Delsarte–Yudin bounds for 68 particles on the sphere S⁷ with the Riesz repulsion 1/r^(3/2)

N = 68 classical particles lie on the unit sphere in ℝ⁸, and r is the chord between two. The energy E sums 1/r^(3/2) over all 2278 pairs, and E₀ is its minimum.

Bounds are rounded outwards (lower ones down, upper ones up). Gaps come from the printed bounds, and shares of the gap are rounded so that they add up.

With t = x·y = 1 − r²/2, a pair has f(t) = 1/(2 − 2t)^(3/4). The zonal polynomials of S⁷ are P₁ = t, P₂ = (8t² − 1)/7, P₃ = (10t³ − 3t)/7, P₄ = (40t⁴ − 20t² + 1)/21, P₅ = (56t⁵ − 40t³ + 5t)/21, … By the addition theorem, each structure factor S_k = 1 + (1/34) Σ_pairs P_k(t) is a sum of squares. For h = Σ c_k P_k,
E = 2312 c₀ − 34 h(1) + Σ_pairs (f − h) + 34 Σ_(k≥1) c_k S_k,
so E₀ ≥ 2312 c₀ − 34 h(1) if h ≤ f and c₁, c₂, … ≥ 0.

Where should h touch f? The uniform moments are ⟨t^j⟩ = 0, 1/8, 0, 3/80, 0, … If S₁ to S_m vanished, a particle's 67 partners would have Σ t^j = 68⟨t^j⟩ − 1 = −1, 15/2, −1, 31/20, −1, … up to j = m. Rule m, the Gauss or Radau quadrature for these sums, puts w partners at each root t of a polynomial. As f's derivatives are nonnegative, its Hermite interpolant there is an h ≤ f. Each has c_k ≥ 0, and proves E₀ ≥ 34 Σ w f. The last column is the rule's own 1 + Σ w P_(m+1)(t), which no real configuration can make negative. All entries are calculated from the unrounded t and w.
m | polynomial | t (w) | f(t) | lower bound | S_(m+1)
1 | 67t + 1 | −0.015 (67) | 0.5880 | 1339 | −8.6
2 | (t + 1)(132t − 13) | −1 (6.92), 0.098 (60.08) | 0.3536, 0.6427 | 1396.0 | −8.4
3 | 118t² + 14t − 13 | −0.396 (29.09), 0.278 (37.91) | 0.4629, 0.7590 | 1436.14 | −1.2
4 | (t + 1)(130t² + 2t − 13) | −1 (0.89), −0.324 (32.43), 0.309 (33.68) | 0.3536, 0.4817, 0.7842 | 1439.93 | 0.24
At m = 5, 60t³ + 70t² − 4t − 7 has a root outside (−1, 1). Rule 4 has S₆ = 3.5, S₇ = 0.018, S₈ = 1.0, S₉ = 0.16, S₁₀ = 2.2, and nothing negative up to k = 18, so by duality those degrees add nothing.

For an explicit h of degree 4, round the nodes to −1, −0.3, −0.3, 0.3, 0.3 (doubled where h is tangent). Calculated unrounded and shown to 6 decimals, f's divided differences are
order 0: 0.353553, 0.488394, 0.488394, 0.77697, 0.77697
order 1: 0.192629, 0.281766, 0.48096, 0.832467
order 2: 0.127338, 0.33199, 0.585846
order 3: 0.157425, 0.423092
order 4: 0.20436
h = 0.353553 + 0.192629(t + 1) + 0.127338(t + 1)(t + 0.3) + 0.157425(t + 1)(t + 0.3)² + 0.20436(t + 1)(t + 0.3)²(t − 0.3)
= 0.593034 + 0.442881t + 0.422133t² + 0.423092t³ + 0.20436t⁴
= 0.653464 + 0.569809 P₁ + 0.458774 P₂ + 0.296165 P₃ + 0.107289 P₄.
Here f − h = (t + 1)(t + 0.3)²(t − 0.3)² f⁽⁵⁾(ξ)/120 ≥ 0, h(1) = 2.085501 and E₀ ≥ 1439.9.

The best of 1000 numerical descents has, numerically, 2 kinds of site (36 + 32), with t from −1 to 0.426. Its verified energy gives 1439.93 ≤ E₀ ≤ 1441.03. Random positions average 1518.11, so the correlation energy (the amount that the upper bound saves) is 77.08. Relative to the correlation energy, the gap is 132% at degree 1, 58% at 2, 6.3% at 3 and 1.4% at 4.

Of the remaining gap of 1.10, Σ (f − h) supplies 82.6% (all shares are uncertified, and from unrounded values). Here the trial's pairs are assigned to the relaxed optimum's nearest shell in t:
r | partners, relaxed | partners, trial | share of gap
1.176 | 33.7 | 33.53 | 44.6%
1.627 | 32.4 | 31.94 | 18.5%
2.000 | 0.89 | 1.53 | 19.5%
The S_k supply 17.4%. Forbidding P_k at degree 4 adds the last column to the relative gap. A 0 means zero within the solvers' tolerance.
k | c_k | relaxed S_k | trial S_k | share of gap | loss
1 | 0.570 | 0 | 0 | 0% | 581%
2 | 0.461 | 0 | 0.0054 | 7.8% | 130%
3 | 0.297 | 0 | 0 | 0% | 57%
4 | 0.106 | 0 | 0.029 | 9.6% | 4.9%

No slack term can exceed the gap, so a ground state has every r ≥ 0.5 (by interval bounds on the last f − h; the trial's least is 1.072) and S₁ ≤ 1.10/(34c₁) ≤ 0.057, or |Σx| ≤ 2.0.